A ladder of bounds on the lowest ¹Σ⁺, ³Σ⁺ and ³Π levels of He₂H³⁺ (line with spacings R and 3R/2, R = 1.25 bohr)

Two electrons move in the continuum around fixed nuclei: H, He(1) and He(2) lie on a line in that order, with spacings R and 3R/2, where R = 1.25. In atomic units Ĥ = h₁ + h₂ + 1/r₁₂, with h = −∇²/2 − 1/r_H − 2/r_He(1) − 2/r_He(2). Energies omit the nuclear repulsion, 2/1.25 + 4/1.875 + 2/3.125 ≈ 4.373. The point group is C∞v, of whose rotations about the z axis only multiples of 45° are used to sort the states. In each of the sectors ¹Σ⁺ (totally symmetric), ³Σ⁺ and ³Π (transforming like x), the levels are E₀ ≤ E₁ ≤ …, with each multiplet counted once. Enclose E₀.

Bounds are rounded outwards (lower ones and ρ down, upper ones up). Percentage gaps come from the printed numbers.

The simplest bound unites the centres. With the hydrogen-like g_A = −∇²/2 − 5/r_A, h = (1/5)g_H + (2/5)g_He(1) + (2/5)g_He(2), so dropping the repulsion and filling each g's shells gives at least −25 for singlets (1s²) and −15.625 for triplets (1s 2s). The states of h below −0.56 are counted by the eigenvalues above 1 of its Birman–Schwinger kernel. Expanding that in 1950 Sturmians, with a bound on the rest, shows that eigenvalue number 32 is at most 0.972, so there are only 31: 11×σ + 6×π + 3×δ + φ. Gaussian orbitals |i⟩ approximate those, and 3×π + 5×σ + δ more allow for correlation. Bounds on their residuals prove h ≥ Σ eᵢ|i⟩⟨i| − 0.56(1 − P), where P projects on all 44. These are the main ones used below, with their radius about the centre of charge, their mean inverse distance from each kind of centre (which shows where they sit) and their e:

orbital | √⟨r²⟩ | ⟨1/r_H⟩ | ⟨1/r_He(1)⟩ | ⟨1/r_He(2)⟩ | e
1σ | 1.02 | 0.75 | 1.84 | 0.71 | −3.916
2σ | 1.51 | 0.46 | 0.79 | 1.83 | −3.306
3σ | 1.98 | 1.22 | 0.84 | 0.48 | −2.069
1π | 1.82 | 0.49 | 0.69 | 0.53 | −1.880
4σ | 2.3 | 0.43 | 0.66 | 0.55 | −1.546
2π | 2.5 | 0.46 | 0.49 | 0.53 | −1.353
3π | 3.7 | 0.32 | 0.39 | 0.32 | −1.000

¹Σ⁺ has 16·17/2 (σ⊗σ) + 9·10/2 (π⊗π) + 4·5/2 (δ⊗δ) + 1·2/2 (φ⊗φ) = 192 configurations. ³Σ⁺ has 16·15/2 (σ⊗σ) + 9·8/2 (π⊗π) + 4·3/2 (δ⊗δ) = 162 configurations. ³Π has 16·9 (σ⊗π) + 9·4 (π⊗δ) + 4·1 (δ⊗φ) = 184 configurations. Without repulsion a configuration has its bare energy, the sum of its e. A state with an electron outside P is only known to lie above −3.916 − 0.56 = −4.476, a ceiling on every bound from these orbitals. Bazley's projection restores part of the repulsion: by Cauchy–Schwarz, 1/r₁₂ is at least the operator that is (Q r₁₂ Q)⁻¹ on a set Q of configurations and 0 elsewhere, so that replacement lowers every level.

Alone in Q, a configuration is lifted by 1/⟨r₁₂⟩, which is less than its true ⟨1/r₁₂⟩, while the others stay at their bare energies. The lowest few are:

sector | configuration | bare | ⟨r₁₂⟩ | bare + 1/⟨r₁₂⟩ | ⟨1/r₁₂⟩
¹Σ⁺ | (1σ)² | −3.916 − 3.916 = −7.832 | 1.236 | −7.02 | 1.13
¹Σ⁺ | 1σ 2σ | −3.916 − 3.306 = −7.222 | 1.549 | −6.58 | 0.916
¹Σ⁺ | (2σ)² | −3.306 − 3.306 = −6.612 | 1.413 | −5.90 | 1.09
¹Σ⁺ | 1σ 3σ | −3.916 − 2.069 = −5.985 | 1.785 | −5.42 | 0.809
³Σ⁺ | 1σ 2σ | −3.916 − 3.306 = −7.222 | 2.092 | −6.74 | 0.531
³Σ⁺ | 1σ 3σ | −3.916 − 2.069 = −5.985 | 1.951 | −5.47 | 0.604
³Σ⁺ | 1σ 4σ | −3.916 − 1.546 = −5.462 | 2.355 | −5.04 | 0.495
³Σ⁺ | 2σ 3σ | −3.306 − 2.069 = −5.375 | 2.840 | −5.02 | 0.440
³Π | 1σ 1π | −3.916 − 1.880 = −5.796 | 2.030 | −5.30 | 0.578
³Π | 1σ 2π | −3.916 − 1.353 = −5.269 | 2.511 | −4.87 | 0.469
³Π | 2σ 1π | −3.306 − 1.880 = −5.186 | 2.247 | −4.74 | 0.519
³Π | 1σ 3π | −3.916 − 1.000 = −4.916 | 3.585 | −4.64 | 0.348

With Q made of all configurations of the lowest orbitals (27 s in all), each sector's first two levels are bounded as follows:

orbitals | size of Q in ¹Σ⁺ | E₀ ≥ | E₁ ≥ | size of Q in ³Σ⁺ | E₀ ≥ | E₁ ≥ | size of Q in ³Π | E₀ ≥ | E₁ ≥
1 | 1 | −7.222 | −7.023 | 0 | −7.222 | −5.985 | 0 | −5.796 | −5.269
2 | 3 | −7.026 | −6.483 | 1 | −6.745 | −5.985 | 0 | −5.796 | −5.269
3 | 6 | −7.009 | −6.478 | 3 | −6.732 | −5.471 | 0 | −5.796 | −5.269
5 | 7 | −7.004 | −6.477 | 3 | −6.732 | −5.471 | 3 | −5.301 | −5.269
8 | 13 | −6.998 | −6.458 | 7 | −6.731 | −5.468 | 8 | −5.293 | −4.916
13 | 22 | −6.994 | −6.443 | 13 | −6.724 | −5.464 | 18 | −5.281 | −4.872
18 | 47 | −6.990 | −6.436 | 34 | −6.722 | −5.454 | 36 | −5.280 | −4.869
31 | 94 | −6.987 | −6.429 | 73 | −6.719 | −5.450 | 87 | −5.276 | −4.861
37 | 134 | −6.977 | −6.399 | 109 | −6.712 | −5.445 | 131 | −5.273 | −4.852
44 | 192 | −6.958 | −6.372 | 162 | −6.708 | −5.430 | 184 | −5.261 | −4.850

For a normalized ψ of K symmetrized correlated Gaussians, λ = ⟨Ĥ⟩ is an upper bound and r = (Ĥ − λ)ψ is the residual. If λ < ρ ≤ E₁, then (Ĥ − E₀)(Ĥ − ρ) ≥ 0, which gives Temple's E₀ ≥ λ − ‖r‖²/(ρ − λ). Even with half its kinetic energy, h is certified to stay above −6.3. So with T the electrons' kinetic energy and any s > 0, Ĥ + c ≥ (T + s)/2 for c = 12.6 + s/2. Dividing the product by Ĥ + c discounts the residual's short wavelengths, and gives the weighted bound E₀ ≥ λ − μ(ρ + c)/(ρ − λ) for a certified μ ≥ 2⟨r|(T + s)⁻¹|r⟩. Both norms are rounded up far enough to cover the rounding of λ.

¹Σ⁺ has ρ = −6.372, s = 2 and c = 13.6:

K | λ | ‖r‖² | μ | Temple's bound | weighted bound | seconds
4 | −6.773 | 8.25 | 0.285 | −27.4 | −11.911 | 0.09
8 | −6.872 | 5.54 | 0.104 | −18.0 | −8.376 | 0.2
16 | −6.910 | 3.59 | 0.0319 | −13.59 | −7.339 | 0.5
32 | −6.9230 | 1.92 | 0.00648 | −10.41 | −7.0081 | 1.0
64 | −6.9252 | 0.890 | 0.000865 | −8.54 | −6.9366 | 2.7
128 | −6.925495 | 0.360 | 7.54×10⁻⁵ | −7.576 | −6.926480 | 8.0
256 | −6.9255201 | 0.134 | 6.45×10⁻⁶ | −7.168 | −6.9256044 | 28

In the last row ρ − λ = 0.5535201, so the weighted bound subtracts 6.45×10⁻⁶·7.228/0.5535201 ≤ 0.0000843.

³Σ⁺ has ρ = −5.43, s = 2 and c = 13.6:

K | λ | ‖r‖² | μ | Temple's bound | weighted bound | seconds
4 | −6.595 | 8.01 | 0.187 | −13.48 | −7.907 | 0.09
8 | −6.666 | 5.49 | 0.0556 | −11.11 | −7.034 | 0.2
16 | −6.688 | 3.60 | 0.0160 | −9.55 | −6.792 | 0.4
32 | −6.6941 | 1.42 | 0.00263 | −7.82 | −6.7111 | 0.8
64 | −6.69512 | 0.630 | 0.000292 | −7.194 | −6.69701 | 2.4
128 | −6.695225 | 0.280 | 2.61×10⁻⁵ | −6.917 | −6.695394 | 7.8
256 | −6.6952334 | 0.104 | 2.99×10⁻⁶ | −6.7775 | −6.6952528 | 31

In the last row ρ − λ = 1.2652334, so the weighted bound subtracts 2.99×10⁻⁶·8.17/1.2652334 ≤ 0.0000194.

³Π has ρ = −4.85, s = 2 and c = 13.6 (its Gaussians also reach ³Φ, which Bazley's bound puts above −4.476):

K | λ | ‖r‖² | μ | Temple's bound | weighted bound | seconds
4 | −5.163 | 4.16 | 0.144 | −18.5 | −9.189 | 0.1
8 | −5.222 | 2.50 | 0.0534 | −11.95 | −6.479 | 0.3
16 | −5.244 | 1.93 | 0.0176 | −10.15 | −5.635 | 0.6
32 | −5.2511 | 1.00 | 0.00359 | −7.75 | −5.3295 | 1.5
64 | −5.2523 | 0.563 | 0.000663 | −6.66 | −5.2668 | 3.7
128 | −5.25251 | 0.230 | 0.000317 | −5.824 | −5.25941 | 9.4
256 | −5.25258 | 0.195 | 0.000158 | −5.737 | −5.25602 | 27

In the last row ρ − λ = 0.40258, so the weighted bound subtracts 0.000158·8.75/0.40258 ≤ 0.00344.

Here are the lower bounds together. In brackets is each one's gap to the best upper bound, relative to the ionization energy (the ion's ground energy, from a separate trial function, less this level's upper bound: −3.913 + 6.925 = 3.012 for ¹Σ⁺, −3.913 + 6.695 = 2.782 for ³Σ⁺, −3.913 + 5.252 = 1.339 for ³Π).

method | ¹Σ⁺ | ³Σ⁺ | ³Π
united centres | −25 (600%) | −15.625 (321%) | −15.625 (775%)
bare | −7.832 (30%) | −7.222 (19%) | −5.796 (41%)
Bazley, one configuration | −7.222 (9.8%) | −6.745 (1.8%) | −5.304 (3.8%)
Bazley, 44 orbitals | −6.958 (1.1%) | −6.708 (0.46%) | −5.261 (0.63%)
Temple | −7.168 (8.1%) | −6.7775 (3.0%) | −5.737 (36%)
weighted | −6.9256044 (0.0028%) | −6.6952528 (0.00070%) | −5.25602 (0.26%)
E₀ ∈ | [−6.9256044, −6.9255201] | [−6.6952528, −6.6952334] | [−5.25602, −5.25258]

³Σ⁺ − ¹Σ⁺ is in [0.2302673, 0.2303710], and the first row whose bound on ³Σ⁺ proves that order is "Bazley, one configuration". ³Π − ¹Σ⁺ is in [1.6695001, 1.6730244], and the first row whose bound on ³Π proves that order is "bare". Adding at least 4.373 for the centres puts ¹Σ⁺ above −2.553, at least 1.447 above separated ground-state He⁺ + He⁺ + H⁺ (−2 − 2 = −4). Adding at least 4.373 for the centres puts ³Σ⁺ above −2.323, at least 1.677 above separated ground-state He⁺ + He⁺ + H⁺. The lowest triplet is ³Σ⁺, as the same methods give ³Π ≥ −5.25602, ³Δ ≥ −4.662 and at least −4.476 in every other sector. The last trial functions have these means, which are not bounds (Σ runs over the electrons, and equivalent centres are averaged):

state | kinetic energy | r₁₂ | 1/r₁₂ | Σ1/r_H | Σ1/r_He(1) | Σ1/r_He(2)
¹Σ⁺ | 3.485 | 1.80 | 0.708 | 1.294 | 2.826 | 2.086
³Σ⁺ | 4.230 | 2.19 | 0.505 | 1.234 | 2.567 | 2.531
³Π | 2.680 | 2.31 | 0.504 | 1.189 | 2.356 | 1.267